Temple's bound for an excited level of H₅⁴⁺ as a square pyramid

Nuclei 1–4 (charge 1) are at height z = 0, 2.8 from the z axis, at azimuths 0°, 90°, 180° and 270°; nucleus 5 (charge 1) is at (0,0,4.8). They are held fixed. An electron in ℝ³, at distances r₁, …, r₅ from them, has H = −½Δ − 1/r₁ − … − 1/r₅ in atomic units. We enclose the lowest level E that transforms like xy under C₄v, about the centroid, from a trial function's mean ⟨H⟩ and variance σ².

Bounds are rounded outwards (lower ones down, upper ones up), and gaps come from the printed numbers. Each basis's ⟨H⟩ and Eckart's numerator are rounded up, and ρ and Eckart's denominator down.

The point group C₄v makes the sites within {1–4} equivalent. The distances, which the sums use unrounded, are
site | to 1 | to 2 | to 3 | to 4 | to 5 | others' charge/distance, summed
1 | 0 | 3.96 | 5.6 | 3.96 | 5.56 | 0.864
5 | 5.56 | 5.56 | 5.56 | 5.56 | 0 | 0.720

All trial functions below have E's symmetry. If ρ is at most the next level of that symmetry, then ⟨(H−E)(H−ρ)⟩ ≥ 0, so E ≥ ⟨H⟩ − σ²/(ρ − ⟨H⟩) once ⟨H⟩ < ρ. Birman–Schwinger with N Sturmian shells on each of the 5 sites and a bounded tail certifies these floors under the first three such levels:
N | lowest | second | third | time
2 | −1.72 | −1.39 | −1.39 | 6 ms
4 | −0.990 | −0.744 | −0.709 | 10 ms
6 | −0.903 | −0.638 | −0.569 | 20 ms
8 | −0.897 | −0.632 | −0.558 | 30 ms
12 | −0.895 | −0.631 | −0.556 | 0.1 s
19 | −0.8947 | −0.6304 | −0.5552 | 3.8 s
So take ρ = −0.631.

Now give each site Gaussians with exponents 0.008×2.5ʲ, j = 0–16 for p, 0–7 for d and 2–5 for f, and keep their combinations of that symmetry; the interval integrals take 3.2 s. Temple uses the Ritz vector, and Lehmann's bound is Temple's maximized over the basis, which grows in j or in angular momentum, whichever gives the smaller σ². The split is the percentage of σ² within 0.12 of a site, from 0.12 to 1.2, and beyond 1.2 (uncertified).
basis | size | ⟨H⟩ | σ² ≤ | split | Temple | Lehmann | its gap/(−E)
p, j≤4 | 5 | −0.8822 | 0.0134 | 1/42/57 | −0.936 | −0.925 | 4.8%
pd, j≤4 | 20 | −0.8924 | 0.00730 | 1/80/19 | −0.921 | −0.918 | 2.9%
pd, j≤6 | 28 | −0.89408 | 0.00115 | 7/51/42 | −0.8985 | −0.8979 | 0.43%
pd, j≤8 | 33 | −0.89410 | 0.000529 | 6/6/88 | −0.8962 | −0.8955 | 0.16%
pdf, j≤8 | 49 | −0.894525 | 0.000115 | 30/17/53 | −0.89497 | −0.89493 | 0.045%
pdf, j≤11 | 52 | −0.894525 | 6.57×10⁻⁵ | 2/6/92 | −0.89478 | −0.89473 | 0.023%
pdf, j≤16 | 57 | −0.894525 | 6.48×10⁻⁵ | 1/6/93 | −0.89478 | −0.89473 | 0.023%
In the last row Temple's bound is 6.48×10⁻⁵/0.264 ≈ 0.00025 under ⟨H⟩, and doesn't beat the Sturmian floor −0.8947.

Raising the top exponent from 2.0 to 12 divides σ² by 2.2 and lifts Temple's bound by 0.0023, while the unrounded ⟨H⟩ moves by 2×10⁻⁵. In the row pd, j≤8, Lehmann's vector cuts Temple's error, measured from −0.894525, 1.7-fold although only 97% of it is the wanted state; 3% is the last row's second Ritz state, at −0.630.

Leaving out some of the 57 functions moves the two unrounded bounds as follows:
left out | ⟨H⟩ rises by | Lehmann falls by
j>8 | 2.2×10⁻⁷ | 0.00020
exponents up to 0.02 | 2.7×10⁻⁶ | 5.7×10⁻⁶
d | 0.0082 | 0.010
f | 0.00042 | 0.00052
those on {1–4} | 0.20 | 0.24
those on {5} | 8.1×10⁻⁵ | 4.1×10⁻⁵

The second level's floor from N = 2, −1.39, is under E itself and can't serve as ρ. With ρ = −0.744 from N = 4, Temple's last gap would be 0.00043 in place of 0.00025. Lehmann's method with two levels under ρ = −0.556 gives E ≥ −0.89466. Its floor for the second level of this symmetry is no better than the Sturmian one, which, with the second Ritz value, puts that level in [−0.63040, −0.63021], which is [0.26412, 0.26445] above E. By Eckart's inequality, at most (⟨H⟩ − E)/(ρ − E) ≤ 0.00014/0.263 ≤ 0.00054 of the last Ritz vector's squared norm lies outside the true state. Altogether −0.89466 ≤ E ≤ −0.894525.